Eight particles with anharmonic springs: the lowest level of each permutation symmetry

Eight particles of equal mass move in the three-dimensional continuum at zero total momentum, with H = Σpᵢ²/2m + Σv(rᵢⱼ) over 28 pairs and v(r) = r² + r⁴. Units are ħ = m = 1. Functions of their positions are sorted by Young diagrams, from the symmetric [8] to the antisymmetric [1,1,1,1,1,1,1,1]. Bound the bottom E of the spectrum for each diagram with at most four rows. Which orderings follow?

Bounds and ranges are rounded outwards (lower ends down, upper ends up). Gaps come from the printed numbers.

Pairs. At zero total momentum H is the sum over pairs of ap² + v with a = 2/8 (Hall–Post), so an even pair is above that operator's lowest even level, and an odd pair above its lowest odd one. These are at least 2.025 and 3.601. On average, even pairs outnumber odd ones by the diagram's content, Σ(column − row).
Stars. H is also half the sum, over each choice of a central particle, of the others moving independently around it in ap² + v with a = 1/7 (Lévy-Leblond). They must fill its levels as if each column of the diagram were one kind of fermion. Let Fₙ be the sum of the lowest n states; labels such as 1p count the levels within a partial wave. A column of length n then contributes [(8 − n)Fₙ + nFₙ₋₁]/2. The lowest states are at or above 1.461 (1s) and 2.581 (1p ×3).
diagram | content | even, odd pairs | pairs: E ≥
[8] | 28 | 28, 0 | 56.7
[7,1] | 20 | 24, 4 | 63.0
[6,2] | 14 | 21, 7 | 67.7
[6,1,1] | 12 | 20, 8 | 69.3
[5,3] | 10 | 19, 9 | 70.8
[5,2,1] | 7 | 17.5, 10.5 | 73.2
[5,1,1,1] | 4 | 16, 12 | 75.6
[4,4] | 8 | 18, 10 | 72.4
[4,3,1] | 4 | 16, 12 | 75.6
[4,2,2] | 2 | 15, 13 | 77.1
[4,2,1,1] | 0 | 14, 14 | 78.7
[3,3,2] | 0 | 14, 14 | 78.7
[3,3,1,1] | −2 | 13, 15 | 80.3
[3,2,2,1] | −4 | 12, 16 | 81.9
[2,2,2,2] | −8 | 10, 18 | 85.0
Stars beat pairs for none of these; for [2,2,2,2] they give 4 F₄ + 4 F₃ ≥ 63.3.

Upper bounds come from one determinant for each column, a product that has exactly that symmetry because the columns fill nested sets of oscillator orbitals, the lowest being exp(−r²/2s), filled in the order x, y, z, xx, xy, xz, yy, …. With Q quanta, their internal kinetic energy is (Q + 10.5)/2s, and their potential energy is a sum of Talmi integrals Iₖ, the means of v in the densities r²ᵏ exp(−r²/2s). As v is convex in r², any tangent α + λr² lies below it, and that solvable problem bounds E from the same side (envelope theory). The gap to the best lower bound is relative to the trial state's kinetic energy.
diagram | Q | ⟨V⟩ | s | E ≤ | envelope: E ≥ | gap
[8] | 0 | 28I₀ | 0.156 | 57.0 | 52.4 | 0.89%
[7,1] | 1 | 24I₀ + 4I₁ | 0.153 | 63.4 | 58.1 | 1.1%
[6,2] | 2 | (83/4)I₀ + (13/2)I₁ + (3/4)I₂ | 0.15 | 69.9 | 64.0 | 5.3%
[6,1,1] | 2 | 20I₀ + 8I₁ | 0.151 | 69.8 | 64.0 | 1.2%
[5,3] | 3 | (73/4)I₀ + (15/2)I₁ + (9/4)I₂ | 0.148 | 76.5 | 70.0 | 12%
[5,2,1] | 3 | 17I₀ + 10I₁ + I₂ | 0.148 | 76.3 | 70.0 | 6.8%
[5,1,1,1] | 3 | 16I₀ + 12I₁ | 0.149 | 76.1 | 70.0 | 1.1%
[4,4] | 4 | (33/2)I₀ + 7I₁ + (9/2)I₂ | 0.146 | 83.2 | 76.1 | 14%
[4,3,1] | 4 | (59/4)I₀ + (21/2)I₁ + (11/4)I₂ | 0.146 | 82.9 | 76.1 | 14%
[4,2,2] | 4 | 14I₀ + 12I₁ + 2I₂ | 0.147 | 82.8 | 76.1 | 12%
[4,2,1,1] | 4 | (53/4)I₀ + (27/2)I₁ + (5/4)I₂ | 0.147 | 82.6 | 76.1 | 7.9%
[3,3,2] | 5 | 12I₀ + 12I₁ + 4I₂ | 0.145 | 89.4 | 82.3 | 13%
[3,3,1,1] | 5 | (45/4)I₀ + (27/2)I₁ + (13/4)I₂ | 0.145 | 89.3 | 82.3 | 13%
[3,2,2,1] | 5 | (21/2)I₀ + 15I₁ + (5/2)I₂ | 0.145 | 89.1 | 82.3 | 13%
[2,2,2,2] | 6 | (31/4)I₀ + (33/2)I₁ + (15/4)I₂ | 0.144 | 95.6 | 88.6 | 12%

What follows. The bounds order 71 of the 105 pairs of diagrams, through chains of these steps: [8] is below [7,1]; [7,1] is below [6,2] and [6,1,1]; [6,2] and [6,1,1] are below [5,3], [5,2,1], [5,1,1,1], [4,4] and [4,3,1]; [5,3], [5,2,1] and [5,1,1,1] are below [4,2,2], [4,2,1,1], [3,3,2], [3,3,1,1] and [3,2,2,1]; [4,4], [4,3,1], [4,2,2] and [4,2,1,1] are below [2,2,2,2]. Among them are [6,1,1] < [5,3], [6,1,1] < [4,4] and [5,1,1,1] < [4,2,2], where neither diagram comes from the other by moving boxes downwards. The step from [8] to [7,1] costs between 6.00 and 6.70.